Cutting a C₂₁H₁₅ radical with four hexagons into fragments: lower bounds in the extended Hubbard model

The molecule is C₂₁H₁₅, with the SMILES [CH2]c1c(C=C)c2ccccc2c2ccc3ccccc3c12. Its 21 carbons, numbered in that order, have one π orbital each, and the 24 bonds are 1–2–3–4–5, 6–7–…–21, 2–21, 3–6, 6–11, 12–21 and 15–20. The Hamiltonian is H = −t Σ hᵢⱼ + U Σ nᵢ↑nᵢ↓ + V Σ (nᵢ − 1)(nⱼ − 1), where hᵢⱼ = Σσ (c†ᵢσ cⱼσ + h.c.) hops along a bond. Here t = 1, U = 4 and V = 1.5 on the bonds, so energies are in units of t.

We bound E₀, the lowest energy of this finite lattice model with 21 π electrons, using interacting pieces of at most six atoms.

Bounds are rounded outwards (lower ones down, upper ones up, after a tiny safety margin that can shift even round values). Gaps and percentages come from the printed numbers.

From above, the best determinant found gives −15.178 and a matrix-product state of bond dimension 300 gives E₀ ≤ −17.404, with a hopping energy of −25.9. For a lower bound, put xᵢ = nᵢ − 1 and qᵢ = xᵢ²/2. Since Σxᵢ = 0, the on-site terms equal 4Σqᵢ. If H is cut into pieces, E₀ is at least the sum of their lowest eigenvalues, each taken over all electron numbers N and spins S (Anderson's bound).

Start with the bonds. Each term is shared equally among those of the 24 pieces that contain it. Like pieces share a row.

piece | how many | N, S | energy ≥
−h₁₂ + 4q₁ + (4/3)q₂ + (3/2)x₁x₂ | 1 | 2, 0 | −1.5001
−h₂₃ + (4/3)(q₂ + q₃) + (3/2)x₂x₃ | 8 | 2, 0 | −2.0851
−h₃₄ + (4/3)q₃ + 2q₄ + (3/2)x₃x₄ | 7 | 2, 0 | −1.9185
−h₄₅ + 2q₄ + 4q₅ + (3/2)x₄x₅ | 1 | 2, 0 | −1.3861
−h₇₈ + 2(q₇ + q₈) + (3/2)x₇x₈ | 7 | 2, 0 | −1.7656

So E₀ ≥ −1.5001 − 8×2.0851 − 7×1.9185 − 1.3861 − 7×1.7656 = −45.3557. The pieces' ground states disagree: ⟨q₂⟩ is 0.180 in {1, 2} but 0.260 in {2, 21} (the trial state has 0.180). Moving a little of a term to the piece where it contributes the higher energy raises the sum.

The next table tunes the shares, then adds a free-electron piece that spans the whole graph (its minimum is −Σ|one-electron levels|), and then lets overlapping pieces trade terms Sᵢ·Sⱼ, xᵢxⱼ and longer hops that cancel in the sum. A piece that lies inside a larger one is dropped. A linking piece is a bond that those rings miss, with its neighbours if that makes at most six.

pieces | how many | atoms in each | equal | tuned | free piece | trades | gap/hopping energy | seconds
bonds | 24 | 2 | −45.36 | −45.10 | −27.60 | −27.60 | 39% | 1.3
stars (an atom and its neighbours) | 19 | 3–4 | −24.31 | −20.91 | −20.88 | −20.87 | 13% | 2.4
connected triples | 35 | 3 | −27.93 | −24.82 | −22.68 | −22.42 | 19% | 5.4
hexagons with linking pieces | 6 | 4–6 | −23.32 | −22.30 | −20.80 | −20.57 | 12% | 11
connected sets of four | 61 | 4 | −28.51 | −20.77 | −20.75 | −19.92 | 9.7% | 72
bonds with all their neighbours | 22 | 4–6 | −24.58 | −20.25 | −20.24 | −19.17 | 6.8% | 61

For the bonds with all their neighbours, the three steps remove 60%, 0.1% and 15% of the equal shares' gap. The connected sets of four end above the hexagons with linking pieces, although the latter have up to six atoms.

Here is a whole certificate on the hexagons with linking pieces, with the shares from the column “free piece” rounded. A piece's slack is its mean in the trial state less its bound.

piece | copies | N, S | energy ≥ | slack
−0.9h₁₂ − 0.5(h₂₃ + h₂,₂₁) + 4q₁ + 3.9q₂ + 0.2q₃ + 0.8q₂₁ + 1.5x₁x₂ + 0.8x₂x₃ + 1.4x₂x₂₁ | 1 | 4, 1 | −1.381 | 0.224
−0.3(h₂₃ + h₃₆) − 0.9h₃₄ − h₄₅ + 0.1q₂ + 3.8q₃ + 4(q₄ + q₅) + q₆ + 0.7x₂x₃ + 1.5(x₃x₄ + x₄x₅) + 1.4x₃x₆ | 1 | 4, 0 or 6, 0 | −1.909 | 0.298
−0.1(h₃₆ + h₁₁,₁₂ + h₁₂,₂₁) − 0.2h₆,₁₁ + 0.6q₆ + 2q₁₁ + 1.6q₁₂ + 0.3q₂₁ + 0.1(x₂x₂₁ + x₃x₆) + 0.3x₆x₁₁ + 1.5x₁₁x₁₂ + 0.2x₁₂x₂₁ | 1 | 6, 0 | −0.320 | 0.408
−0.5h₆₇ − 0.1h₆,₁₁ − (h₇₈ + h₈₉) − 0.9h₉,₁₀ − 0.4h₁₀,₁₁ + 2.4q₆ + 4(q₇ + q₈ + q₉ + q₁₀) + 2q₁₁ + 1.5(x₆x₇ + x₇x₈ + x₈x₉ + x₉x₁₀ + x₁₀x₁₁) + 1.2x₆x₁₁ | 1 | 6, 0 | −2.888 | 0.321
−0.6h₁₂,₁₃ − 0.3(h₁₂,₂₁ + h₁₅,₂₀) − 0.9h₁₃,₁₄ − 0.5h₁₄,₁₅ − 0.1h₂₀,₂₁ + 2.4q₁₂ + 4(q₁₃ + q₁₄) + 1.8q₁₅ + 1.4q₂₀ + 2.9q₂₁ + 1.5(x₁₂x₁₃ + x₁₃x₁₄ + x₁₄x₁₅ + x₂₀x₂₁) + 1.3x₁₂x₂₁ + 0.2x₁₅x₂₀ | 1 | 6, 0 | −1.910 | 0.620
−0.5(h₁₅,₁₆ + h₁₉,₂₀) − 0.1h₁₅,₂₀ − (h₁₆,₁₇ + h₁₇,₁₈) − 0.9h₁₈,₁₉ + 2.2q₁₅ + 4(q₁₆ + q₁₇ + q₁₈ + q₁₉) + 2.6q₂₀ + 1.5(x₁₅x₁₆ + x₁₆x₁₇ + x₁₇x₁₈ + x₁₈x₁₉ + x₁₉x₂₀) + 1.3x₁₅x₂₀ | 1 | 6, 0 | −2.966 | 0.385
−0.1(h₁₂ + h₃₄ + h₉,₁₀ + h₁₃,₁₄ + h₁₈,₁₉) − 0.2h₂₃ − 0.5(h₂,₂₁ + h₆₇ + h₁₄,₁₅ + h₁₅,₁₆ + h₁₉,₂₀) − 0.6(h₃₆ + h₁₀,₁₁ + h₁₂,₂₁ + h₁₅,₂₀) − 0.7h₆,₁₁ − 0.9(h₁₁,₁₂ + h₂₀,₂₁) − 0.4h₁₂,₁₃ | 1 | free | −9.570 | 1.284

So E₀ ≥ −1.381 − 1.909 − 0.320 − 2.888 − 1.910 − 2.966 − 9.570 = −20.944. The slacks add up to 3.540, which is this certificate's gap, and 36% of that lies in the free piece. The best entry in the table of all the cuts gives −19.17 ≤ E₀ ≤ −17.404.